Ground-state bootstrap of two coupled Kerr oscillators with one-photon driving

Bosonic modes a and b have, with no cut-off on the number of quanta,
  H = a†²a² − 3a†a + 3(a† + a) + b†²b² − 3b†b + 3(b† + b) + 2(a†b + b†a).
Bound its lowest eigenvalue E₀ on both sides.

Bounds, including derived ones, are rounded outwards (lower ones down, upper ones up). Widths and growth factors come from the printed numbers.

Means are taken in a ground state, averaged over (a, b) → (b, a) and complex conjugation, so they are real. The equations of motion are
  [a, H] = 2a†a² − 3a + 2b + 3
  [b, H] = 2b†b² + 2a − 3b + 3
Stationarity, ⟨[O, H]⟩ = 0, gives
  O = a: 2⟨a†a²⟩ − 3⟨a⟩ + 2⟨b⟩ + 3 = 0
  O = a²: 4⟨a†a³⟩ − 4⟨a²⟩ + 4⟨ab⟩ + 6⟨a⟩ = 0
  O = ab: 2⟨a†a²b⟩ + 2⟨b†ab²⟩ + 2⟨a²⟩ − 6⟨ab⟩ + 2⟨b²⟩ + 3⟨a⟩ + 3⟨b⟩ = 0
  O = b: 2⟨b†b²⟩ + 2⟨a⟩ − 3⟨b⟩ + 3 = 0
No operator lowers the ground energy, so ⟨O†[H, O]⟩ ≥ 0:
  O = a: −2⟨a†²a²⟩ + 3⟨a†a⟩ − 2⟨b†a⟩ − 3⟨a⟩ ≥ 0
  O = a†: 2⟨a†²a²⟩ + ⟨a†a⟩ + 2⟨b†a⟩ + 3⟨a⟩ − 3 ≥ 0
  O = a†a: −2⟨b†a⟩ − 3⟨a⟩ ≥ 0
  O = a†b: 2⟨a†²b†a²b⟩ − 2⟨a†b†²ab²⟩ − 2⟨a†b†a²⟩ + 4⟨a†b†ab⟩ + 2⟨b†²ab⟩ − 2⟨b†²b²⟩ − 3⟨a†ab⟩ + 3⟨b†ab⟩ − 2⟨b†a⟩ − 3⟨b⟩ ≥ 0

By themselves, squares O†O with O above degree 2 add nothing, since their leading terms can't cancel. They count in the rows that impose both ⟨O†O⟩ ≥ 0 and ⟨O†[H, O]⟩ ≥ 0. The table has the least and greatest ⟨H⟩ that the constraints allow, for all O up to a degree, from exactly checked semidefinite duals. The width between them is relative to 2.55, the best upper bound's gain over the best coherent state, whose energy is about −17.

constraints | free moments | lower | upper | width | seconds
squares only | 21 | −19.81 | none | — | 0.02
both, degree 2 | 29 | −19.78 | −12.79 | 2.7 | 0.05
both, degree 3 | 66 | −19.597 | −18.80 | 0.31 | 0.3
both, degree 4 | 123 | −19.5555 | −19.463 | 0.036 | 3
both, degree 5 | 204 | −19.55150029 | −19.538 | 0.0053 | 36

A trial state with 30 oscillator states a mode gives E₀ ≤ −19.55150028. With constraints left out at degree 4, each bound's distance from the opposite end of the best interval, [−19.55150029, −19.55150028], grows by the factor in brackets:

restriction | lower | upper
O above degree 2 only annihilates | −19.70 (×37) | −14.00 (×63)
O above degree 2 has at most one creation operator | −19.588 (×9.1) | −17.05 (×28)
no O above degree 2 mixes modes | −19.624 (×18) | −16.30 (×37)
⟨O†[H, O]⟩ ≥ 0 only to degree 3, stationarity kept | −19.5597 (×2.1) | −19.31 (×2.7)
⟨O†O⟩ only to degree 3 | −19.574 (×5.6) | −19.33 (×2.5)

With ⟨H⟩ at most the trial state's energy, the constraints bound other means, beside uncertified values.

mean of | certified at degree 4 | an optimum with squares only
a†a | [2.839, 2.876] | 2.86
a†²a² | [6.18, 6.37] | 6.16
a† + a | [−1.404, −1.366] | −1.40
a†² + a² | [−2.095, −2.026] | −2.15
a†b + b†a | [−3.40, −3.24] | −3.29
a†b† + ab | [4.20, 4.37] | 4.33
a†b†ab | [7.72, 7.94] | 7.87

The best coherent state, rounded to a = −0.8 − 1.4i and b = −0.7 + 1.4i, gives E₀ ≤ −16.987. The ratio ⟨a†²a²⟩/⟨a†a⟩² is in [0.747, 0.791], so the number distribution is narrower than Poisson's. The covariance of a†a and b†b is negative, in [−0.56, −0.11].